Grand potential of free fermions on a three-dimensional net with coordination 4, 5 and 6 at T = 1/2

The infinite net has sites A, B, C and D in each cell (r₁,r₂,r₃). The bonds are A–A(0,0,1), A–B, A–B(−1,0,0), A–D, A–D(0,−1,0), B–B(0,0,1), B–C, C–C(0,0,1), C–D, D–D(0,0,1) and their translates, where a bare letter means cell 0. Spinless fermions hop with the one-particle matrix h, whose elements are −1 on every bond, with site energies −1 on A, C and 1 on B, D measured from the chemical potential. With Boltzmann's constant 1, bound W = −T ln 2 − Ω, where Ω is the grand potential per site.

Bounds are rounded outwards (lower ones down, upper ones up), and the gaps between them come from the printed numbers. The factor by which the site weights grow is rounded up to a multiple of 1/2.

Over h's eigenvalues ε, Ω = ⟨ε⟩/2 − T⟨ln 2cosh(ε/2T)⟩. So W is the mean of g(x) = (1/2) ln cosh(√x) over the spectrum of x = h². As a sum of T ln(1 + x/ν²) over Matsubara frequencies ν, g has derivatives of alternating sign. The absolute entries of h map the site weights (4, 3, 2, 3) to (24, 19, 12, 19), at most 13/2 times as much, so x ≤ 169/4.

Summing the squares in a row of hᵏ gives the diagonal of h²ᵏ.
At A, h²: 7×1² = 7; h⁴: 7² + 11×2² + 8×1² = 101; h⁶: 2×18² + 2×14² + 2×13² + 11² + 2×6² + 22×3² + 3×2² + 18×1² = 1799; h⁸: 101² + 4×44² + 42² + 4×40² + 2×34² + 2×32² + 4×24² + 2×22² + 2×12² + 6×8² + 12×6² + 42×4² + 2×3² + 5×2² + 10×1² = 35565.
At B and D, h²: 6×1² = 6; h⁴: 6² + 9×2² + 7×1² = 79; h⁶: 2×15² + 14² + 13² + 12² + 10² + 2×6² + 18×3² + 3×2² + 15×1² = 1320; h⁸: 79² + 2×44² + 42² + 2×40² + 2×36² + 4×28² + 4×23² + 22² + 2×12² + 6×8² + 10×6² + 34×4² + 2×3² + 4×2² + 12×1² = 25027.
At C, h²: 5×1² = 5; h⁴: 5² + 7×2² + 4×1² = 57; h⁶: 4×12² + 9² + 2×6² + 10×3² + 3×2² + 10×1² = 841; h⁸: 57² + 42² + 4×36² + 2×24² + 4×22² + 2×12² + 6×8² + 4×6² + 22×4² + 7×2² + 8×1² = 14489.

For k = 0, 1, …, the moments mₖ = ⟨xᵏ⟩ begin 1, 6, 79, 1320, 25027, 512976, 11074633, 248109266. The means of (169/4 − x)xᵏ begin 145/4, 349/2, 8071/4, 30743, 2177659/4, 10598603.

A Gauss, Radau or Lobatto rule replaces the spectrum by a few weighted nodes with the same moments up to order K, fixing none, one or both ends of x's range as nodes. The others are the roots of a polynomial that is orthogonal under the weight which vanishes at those ends. The rule integrates a Hermite interpolant of g, whose remainder has one sign, so rules with a node at 0 give lower bounds and the others upper bounds.
K = 1: Lobatto gives (145/169) g(0) + (24/169) g(169/4), so W ≥ 0.412.
   Gauss gives g(6), so W ≤ 0.882.
K = 2: Radau gives (43/79) g(0) + (36/79) g(79/6), so W ≥ 0.668.
   Radau gives 0.9683 g(698/145) + 0.03169 g(169/4) ≈ 0.733 + 0.092, so W ≤ 0.825.
K = 3: Lobatto gives 0.5008 g(0) + 0.4918 g(8071/698) + 0.007421 g(169/4) ≈ 0 + 0.6660 + 0.0215, so W ≥ 0.687.
   Gauss, from the roots of 43x² − 846x + 1679, gives 0.7525 g(2.240) + 0.2475 g(17.43) ≈ 0.321 + 0.431, so W ≤ 0.752.
K = 4: Radau, from the roots of 1679x² − 45882x + 234733, gives 0.3923 g(0) + 0.47206 g(6.816) + 0.13565 g(20.51) ≈ 0 + 0.454 + 0.260, so W ≥ 0.714.
   Radau, from the roots of 227697x² − 4065794x + 6897805, gives 0.7121 g(1.898) + 0.2859 g(15.96) + 0.002033 g(169/4) ≈ 0.266 + 0.472 + 0.006, so W ≤ 0.744.
K = 5: Lobatto, from the roots of x² − 25.49115x + 118.5775, gives 0.3729 g(0) + 0.464914 g(6.12197) + 0.161723 g(19.3692) + 0.0005058 g(169/4) ≈ 0 + 0.41568 + 0.29984 + 0.00147, so W ≥ 0.716.
   Gauss, from the roots of 15347x³ − 516901x² + 4064119x − 3807575, gives 0.57785 g(1.0806) + 0.33635 g(10.291) + 0.08580 g(22.31) ≈ 0.1341 + 0.4232 + 0.1729, so W ≤ 0.731.

Gaps are relative to the last row's midpoint, W ≈ 0.725, and some odd K are skipped.
K | W ≥ | W ≤ | gap/W
6 | 0.7222 | 0.7288 | 0.91%
7 | 0.7229 | 0.7263 | 0.47%
8 | 0.7244 | 0.7260 | 0.22%
10 | 0.72490 | 0.72532 | 0.058%
12 | 0.72503 | 0.72515 | 0.017%
14 | 0.725072 | 0.725103 | 0.0043%
These rules and 14 exact moments took 0.6 s. The high-temperature series begins 3/2 − 79/24 + 44/3 − 425459/5040 ≈ −71.54, with growing terms. At K = 8, knowing only x ≤ 169/2 gives W ≤ 0.7262, and having no ceiling W ≤ 0.7263, which multiply the gap by 1.1 and 1.2.

Now reverse the hopping's sign on the D–D(0,0,1) bonds.
At A, h²: 7×1² = 7; h⁴: 7² + 7×2² + 8×1² = 85; h⁶: 3×14² + 13² + 11² + 10² + 9² + 2×4² + 12×3² + 7×2² + 28×1² = 1255.
At B, h²: 6×1² = 6; h⁴: 6² + 9×2² + 7×1² = 79; h⁶: 2×15² + 14² + 13² + 12² + 10² + 12×3² + 5×2² + 21×1² = 1208.
At C, h²: 5×1² = 5; h⁴: 5² + 5×2² + 4×1² = 49; h⁶: 12² + 2×10² + 9² + 8² + 2×4² + 6×3² + 5×2² + 14×1² = 609.
At D, h²: 6×1² = 6; h⁴: 6² + 3×2² + 7×1² = 55; h⁶: 2×10² + 3×9² + 8² + 2×3² + 11×2² + 31×1² = 600.
The moments become 1, 6, 67, 918, 14187, 237996, …, first differing at m₂. With the same K for both models, it takes K = 4 to prove that this lowers Ω, by W ≥ 0.748 against the old bound, W ≤ 0.744.